Free energy of the three-state Potts ferromagnet on a three-dimensional net with coordination 3, 5 and 6

The infinite net has sites A, B, C and D in each cell (x,y,z). The bonds are A–A(1,0,0), A–B, A–B(0,−1,0), A–D, A–D(0,0,−1), B–B(1,0,0), B–C, C–D, C–D(0,1,0), D–D(1,0,0) and their translates, where a bare letter means cell 0. Each site has one of the colours a, b, c, and δᵢⱼ is 1 for equal colours and 0 otherwise. The Boltzmann weight has a factor (3/2)^δᵢⱼ for each bond. Z sums these weights on a box of N sites with free boundaries. Bound p = lim (ln Z)/N, which is −βf per site.

Bounds are rounded outwards (lower ones down, upper ones up), and the gaps between them come from the printed numbers.

The best product state found is uniform. By Gibbs–Bogoliubov, p is at least any state's entropy plus its mean log weight, here ln 3 + (5/6) ln(3/2), so p ≥ 1.4364.

Order the sites by z, then y, then x, then letter, and write the weight as a product of one factor W per site, which depends on that site and on a few earlier ones, its shield. Summing over the last site turns its W into a number R(shield), and so on backwards, so each site multiplies Z by between min R and max R. Moving a positive factor from some sites in one W to their translates in another leaves p unchanged, and can make R more even. Each site is numbered 0, and its shield 1, 2, … is the first k of its list, but always includes those before the semicolon, with which it interacts.
A: A(−1,0,0), B(0,−1,0), D(0,0,−1); B(−1,0,0), D(−1,0,0), B(1,−1,0), D(1,0,−1), C(0,−1,0), C(1,−1,0)
B: A, B(−1,0,0); D(0,1,−1), D(1,1,−1), D(−1,1,−1), B(1,−1,0), D(1,0,−1), D(−1,0,0), C(0,−1,0)
C: B; D(−1,0,0), A, C(0,−1,0), C(−1,0,0), D(0,1,−1), C(1,−1,0), D(1,1,−1), B(−1,0,0)
D: C, A, D(−1,0,0), C(0,−1,0); C(1,−1,0), C(2,−1,0), B(1,−1,0), D(1,0,−1), B
Shield states are listed up to permuting the colours.

With nothing moved, only the sites that interact with site 0 matter.
A: W = (3/2)^(δ₀₁ + δ₀₂ + δ₀₃), so R(aaa) = 27/8 + 2 = 43/8, R(aab) = R(aba) = R(abb) = 9/4 + 3/2 + 1 = 19/4, R(abc) = 3×3/2 = 9/2.
B: W = (3/2)^(δ₀₁ + δ₀₂), so R(aa) = 9/4 + 2 = 17/4, R(ab) = 2×3/2 + 1 = 4.
C: W = (3/2)^δ₀₁, and R = 3/2 + 2 = 7/2 always.
D: W = (3/2)^(δ₀₁ + δ₀₂ + δ₀₃ + δ₀₄), so R(aaaa) = 81/16 + 2 = 113/16, R(aaab) = R(aaba) = R(abaa) = R(abbb) = 27/8 + 3/2 + 1 = 47/8, R(aabb) = R(abab) = R(abba) = 2×9/4 + 1 = 11/2, and otherwise R = 21/4.
Hence 9/2 × 4 × 7/2 × 21/4 ≤ e^(4p) ≤ 43/8 × 17/4 × 7/2 × 113/16, and 1.450 ≤ p ≤ 1.585.

At k = 3, move factors from 2,3 of A to 0,3 of B; 1,2 of D to 0,3 of C and 1,3 of D to 0,2 of C.
A: W = (3/2)^(δ₀₁ + δ₀₂ + δ₀₃) · (14/15)^δ₂₃, so R(aaa) = 63/20 + 2×14/15 = 301/60, R(aab) = R(aba) = 9/4 + 3/2 + 1 = 19/4, R(abb) = 7/5 + 21/10 + 14/15 = 133/30, R(abc) = 3×3/2 = 9/2.
B: W = (3/2)^(δ₀₁ + δ₀₂) · (15/14)^δ₀₃, so R(aaa) = 135/56 + 2 = 247/56, R(aab) = 9/4 + 15/14 + 1 = 121/28, R(aba) = R(abb) = 45/28 + 3/2 + 1 = 115/28, R(abc) = 2×3/2 + 15/14 = 57/14.
C: W = (3/2)^δ₀₁ · (10/9)^(δ₀₂ + δ₀₃), so R(aaa) = 50/27 + 2 = 104/27, R(aab) = R(aba) = 5/3 + 10/9 + 1 = 34/9, R(abb) = 3/2 + 100/81 + 1 = 605/162, R(abc) = 3/2 + 2×10/9 = 67/18.
D: W = (3/2)^(δ₀₁ + δ₀₂ + δ₀₃ + δ₀₄) · (9/10)^(δ₁₂ + δ₁₃), so R(aaaa) = 5.721, R(aaab) = 4.759, R(aaba) = R(abaa) = 5.288, R(aabb) = R(abab) = 4.950, R(aabc) = R(abac) = 2.025 + 2×1.350 = 4.725, R(abba) = 5.500, R(abbb) = 1.500 + 3.375 + 1 = 5.875, and otherwise R = 5.250.
Hence, rounding outwards, 133/30 × 57/14 × 67/18 × 4.725 ≤ e^(4p) ≤ 301/60 × 247/56 × 104/27 × 5.875, and 1.440 ≤ p ≤ 1.555.

At k = 5, move factors from 2,3 of A to 0,3 of B; 1,2 of B to 0,4 of A; 2,3 of D to 0,5 of A; 1,2 of D to 0,3 of C; 1,3 of D to 0,2 of C; 1,4 of D to 0,4 of C and 3,4 of D to 0,5 of D.
A: W = (3/2)^(δ₀₁ + δ₀₂ + δ₀₃) · (22/23)^δ₂₃ · (16/15)^(δ₀₄ + δ₀₅). The 41 sums run from R(abbcc) = 1.435 + 2.152 + 1.088 = 4.675 to R(aaaaa) = 3.6730 + 2×0.9565 = 5.586.
B: W = (3/2)^(δ₀₁ + δ₀₂) · (23/22)^δ₀₃ · (15/16)^δ₁₂. The 41 sums run from R(aabaa) = 2.109 + 0.980 + 0.938 = 4.027 to R(aaaaa) = 2.2053 + 2×0.9375 ≈ 4.080.
C: W = (3/2)^δ₀₁ · (15/14)^(δ₀₂ + δ₀₃ + δ₀₄). The 41 sums run from R(abbca) = 1.500 + 1.148 + 1.071 = 3.719 to R(aaaaa) = 1.845 + 2 = 3.845.
D: W = (3/2)^(δ₀₁ + δ₀₂ + δ₀₃ + δ₀₄) · (15/16)^(−δ₀₅ + δ₂₃ + δ₃₄) · (14/15)^(δ₁₂ + δ₁₃ + δ₁₄). The 41 sums run from R(aaabc) = 2.756 + 1.225 + 0.871 = 4.852 to R(abcbb) = 2×1.500 + 2.400 = 5.400.
Hence, rounding outwards, 4.675 × 4.026 × 3.719 × 4.852 ≤ e^(4p) ≤ 5.587 × 4.081 × 3.845 × 5.400, and 1.456 ≤ p ≤ 1.540.

Next, arbitrary moved factors are optimized for each side separately, the lower one by a local search. The upper bound is then the Markov entropy decomposition, which replaces the entropy per site by that of a site given its shield. Gaps are relative to Δ = p − 1.4365, the gain over uniformly random states, which is 0.0500 at the midpoint of the best bounds.
k | shield states | p ≥ | p ≤ | gap/Δ | time
1 | 22 | 1.450 | 1.585 | 270% | 0.08 s
2 | 23 | 1.450 | 1.559 | 218% | 0.08 s
3 | 29 | 1.453 | 1.542 | 178% | 0.06 s
4 | 56 | 1.458 | 1.531 | 146% | 0.07 s
5 | 164 | 1.465 | 1.516 | 102% | 0.1 s
6 | 488 | 1.469 | 1.512 | 86% | 0.3 s
7 | 1,460 | 1.474 | 1.503 | 58% | 0.5 s
8 | 4,376 | 1.479 | 1.495 | 32% | 2 s
9 | 13,124 | 1.481 | 1.492 | 22% | 17 s

The Bethe approximation, 1.4840, is not excluded by the bounds. At k = 6, the upper bound is 1.585 with nothing moved, no better with one-site factors, 1.514 with pairs and 1.512 with triples, as with all factors.

The local distribution that attains the k = 9 upper bound has, uncertified, ⟨δᵢⱼ⟩ = 0.460, against 0.333 in the product state. With the weight (3/2)^(δᵢⱼ) changed to w^(δᵢⱼ), the bounds on p are these.
w | product state ≥ | k = 6 ≥ | k = 6 ≤
8/7 | 1.209 | 1.2136 | 1.2172
5/4 | 1.284 | 1.294 | 1.306
4/3 | 1.338 | 1.355 | 1.375
3/2 | 1.436 | 1.469 | 1.512
5/3 | 1.524 | 1.574 | 1.651
2 | 1.832 | 1.848 | 1.935
3 | 2.768 | 2.769 | 2.784